Sobolev-type inequalities for a linear-plus-quartic potential in two dimensions

A particle in two dimensions has H = −∇² + V with V = 9r⁴ + r (ħ²/2m = 1). E₀ is its lowest energy with angular momentum ℓ = 2. Bound E₀ from below by integrals over the classically allowed region.

Bounds are rounded outwards (lower ones down, upper ones up), and integrals are rounded up. Gaps and percentages come from the rounded numbers as printed.

Writing ψ = r²e^(2iθ)f(r) makes f a radial function in 6 dimensions, with ∇²f = f″ + 5f′/r and weight r⁵.

On the line, a well −v binds with energy at most κ², where κ^(2p − 1) = Cₚ∫vᵖ, C₁ = 1/2, C₂ = 3/16 and C₃ = 5/36 (Keller's sharp form of Sobolev's inequality). In the variable ln r, H ≥ μ says that the well r²(μ − V) binds with κ ≤ 2. V increases, so for μ = V(R) it is enough that Cₚ∫r^(2p − 1)(μ − V)ᵖ dr over (0, R) is at most 2^(2p − 1).

With r = Rs, μ − V = a(1 − s⁴) + b(1 − s), where a = 9R⁴ and b = R. Let Iₚ = ∫r^(2p − 1)(μ − V)ᵖ over (0, R).

I₁ = R²(a/3 + b/6) = 3R⁶ + R³/6. At R = 1.04, with each term rounded up, that is at most 3.796 + 0.188 = 3.984, within the allowed 4, so E₀ ≥ 9·1.04⁴ + 1.04 > 11.56.

I₂ = R⁴(a²/12 + 13ab/180 + b²/60) = 27R¹²/4 + 13R⁹/20 + R⁶/60. At R = 1.16, with each term rounded up, that is at most 40.07 + 2.48 + 0.05 = 42.6, within the allowed 128/3, so E₀ ≥ 9·1.16⁴ + 1.16 > 17.45.

I₃ = R⁶(8a³/315 + 12a²b/385 + 41ab²/3080 + b³/504) = 648R¹⁸/35 + 972R¹⁵/385 + 369R¹²/3080 + R⁹/504. At R = 1.14, with each term rounded up, that is at most 195.8 + 18.1 + 0.6 + 0.1 = 214.6, within the allowed 1152/5, so E₀ ≥ 9·1.14⁴ + 1.14 > 16.34.

Upper bound. The mean energy of any trial state is at least E₀. The state f = e^(−a²r²/2) has ⟨rⁿ⁺²⟩/⟨rⁿ⟩ = (n + 6)/(2a²) and ⟨r⟩ = 15√π/(16a), and kinetic energy 3a². So ⟨H⟩ = 3a² + 108/a⁴ + 15√π/(16a), which has a minimum near a = 2.05, and a = 2 gives E₀ ≤ 12 + 27/4 + 15√π/32 = 75/4 + 15√π/32 < 19.59.

So 17.45 ≤ E₀ ≤ 19.59, a gap of 11% of the height above the bottom of the well. Numerically (uncertified) E₀ ≈ 19.395. On the same scale the lower bounds 11.56, 17.45 and 16.34 miss it by 40%, 10% and 16%, and the upper by 1.0%.